Casimir bounds for Fe₁₀ as a 10-site fragment of the square lattice

All 10 sites are Fe³⁺ (s = 5/2). H = Σ J Sᵢ·Sⱼ over 12 bonds (model values, cm⁻¹):
J = 40 on 1–3, 2–3, 4–5, 6–9, 7–8, 7–10
J = 10 on 3–4, 3–6, 4–7, 5–8, 6–7, 9–10
Bound E₀, the lowest of its 6.0×10⁷ energies, by splitting H into solvable pieces.

Bounds, including those in the coupled state's steps, are rounded outwards (lower ones down, upper ones up). Gaps, the slack and its shares come from the printed numbers.

If H is a sum of pieces, E₀ is at least the sum of their lowest eigenvalues. S(A) sums the spins on the sites A, so S(A)² = Σ s(s+1) + 2Σ Sᵢ·Sⱼ. Two such spins of sizes a and b, coupled to c (written a ⊗ b → c), have S(A)·S(B) = [c(c+1) − a(a+1) − b(b+1)]/2. Images are under the 4 symmetries generated by (4 6)(5 9)(8 10) and (1 2).

Minimizing each bond, E₀ ≥ −6×40×(5/2)×(5/2 + 1) − 6×10×(5/2)×(5/2 + 1) = −2625. That would need S₃·S(1,2,4,6) = −4×8.75 = −35, below its minimum −27.5.

A star is a site with some of its neighbours. A linear program shares the couplings among stars:
  10 S₄·S(3,5,7) ≥ −10×(5/2)×(15/2 + 1) = −212.5; likewise S₆·S(3,7,9)
  40 S₃·S(1,2) ≥ −40×(5/2)×(5 + 1) = −600
  10 S₅·S(4,8) ≥ −10×(5/2)×(5 + 1) = −150; likewise S₉·S(6,10)
  40 S₇·S(8,10) ≥ −40×(5/2)×(5 + 1) = −600
  20 S₄·S₅ ≥ −20×(5/2)×(5/2 + 1) = −175; likewise S₆·S₉
Pairs in several pieces get their full J: 20 + 2×10 = 40 on 4–5 (and pairs equivalent by symmetry). So E₀ ≥ −2×212.5 − 600 − 2×150 − 600 − 2×175 = −2275. Bicliques such as S(3,7)·S(4,6) gain nothing.

Any state's mean energy bounds E₀ from above. A collinear state with 3, 5, 7, 9 down satisfies every bond and gives −6×250 − 6×62.5 = −1875. In a coupled state Sᵢ acts as gᵢS(A) (projection theorem), with g = 1 at first. Joining A to B adds the energy K times the product S(A)·S(B), where K = Σ J gᵢgⱼ over the bonds between them:
  Align S(1,2) to 5: g = 1/2.
  Align S(8,10) to 5: g = 1/2.
  S₇ with S(8,10), 5/2 ⊗ 5 → 5/2: product (8.75 − 8.75 − 30)/2 = −15, K = 2×40×(1/2) = 40, energy −600; g scales by (8.75 − 15)/8.75 = −5/7 and 12/7.
  S₄ with S(7,8,10), 5/2 ⊗ 5/2 → 5: product (30 − 8.75 − 8.75)/2 = 6.25, K = 10×(−5/7) = −50/7, energy −625/14; g scales by 1/2 and 1/2.
  S(4,7,8,10) with S₅, 5 ⊗ 5/2 → 5/2: product (8.75 − 30 − 8.75)/2 = −15, K = 40×(1/2) + 10×(3/7) = 170/7, energy −2550/7; g scales by (30 − 15)/8.75 = 12/7 and −5/7.
  S(4,5,7,8,10) with S₆, 5/2 ⊗ 5/2 → 5: product (30 − 8.75 − 8.75)/2 = 6.25, K = 10×(−30/49) = −300/49, energy −1875/49; g scales by 1/2 and 1/2.
  S(4…8,10) with S₉, 5 ⊗ 5/2 → 5/2: product (8.75 − 30 − 8.75)/2 = −15, K = 40×(1/2) + 10×(18/49) = 1160/49, energy −17400/49; g scales by (30 − 15)/8.75 = 12/7 and −5/7.
  S(1,2) with S(4…10), 5 ⊗ 5/2 → 15/2: product (63.75 − 30 − 8.75)/2 = 12.5, K = 0, energy 0; g scales by (30 + 12.5)/63.75 = 2/3 and 1/3.
  S(1,2,4…10) with S₃, 15/2 ⊗ 5/2 → 5: product (30 − 63.75 − 8.75)/2 = −21.25, K = 2×40×(1/3) + 10×(12/49) + 10×(2/7) = 4700/147, energy < −679.42.
So E₀ ≤ −600 − 625/14 − 2550/7 − 1875/49 − 17400/49 − 679.42 < −2081.7, with S = 5.

method | certified E₀ | relative gap to −2155.2
12 bonds | ≥ −2625.0 | 22%
+ 34 stars | ≥ −2275.0 | 5.6%
+ 3 bicliques | ≥ −2275.0 | 5.6%
+ mixtures of S(A)², S(B)², S(A)·S(B) (0.7 s) | ≥ −2275.0 | 5.6%
SDP, ⟨O†O⟩ ≥ 0 for O linear in the spins (22 moments, <0.1 s) | ≥ −2625.1 | 22%
SDP, O quadratic (416 moments, 0.3 s) | ≥ −2158.7 | 0.16%
collinear | ≤ −1875.0 | 13%
coupled | ≤ −2081.7 | 3.4%
matrix-product state (80 multiplets kept, S = 5, 3 s) | ≤ −2155.2 | 0

Uncertified ⟨Sᵢ·Sⱼ⟩, averaged over images, in the matrix-product state (coupled state in brackets): −7.38 (−7.08) on 1–3, −5.19 (−5.64) on 3–4, −7.97 (−7.50) on 4–5, −5.56 (−4.15) on 4–7, −6.27 (−5.97) on 5–8, −7.33 (−7.50) on 7–8. The last split's slack, −2155.2 + 2275 = 119.8, divides among its pieces by how far their means in that state (from unrounded correlations) exceed their minima:
piece | mean | minimum | share with images
10 S₄·S(3,5,7) | −187.2 | −212.5 | 42%
20 S₄·S₅ | −159.5 | −175 | 26%
10 S₅·S(4,8) | −142.4 | −150 | 13%
40 S₇·S(8,10) | −586.4 | −600 | 11%
40 S₃·S(1,2) | −590.6 | −600 | 8%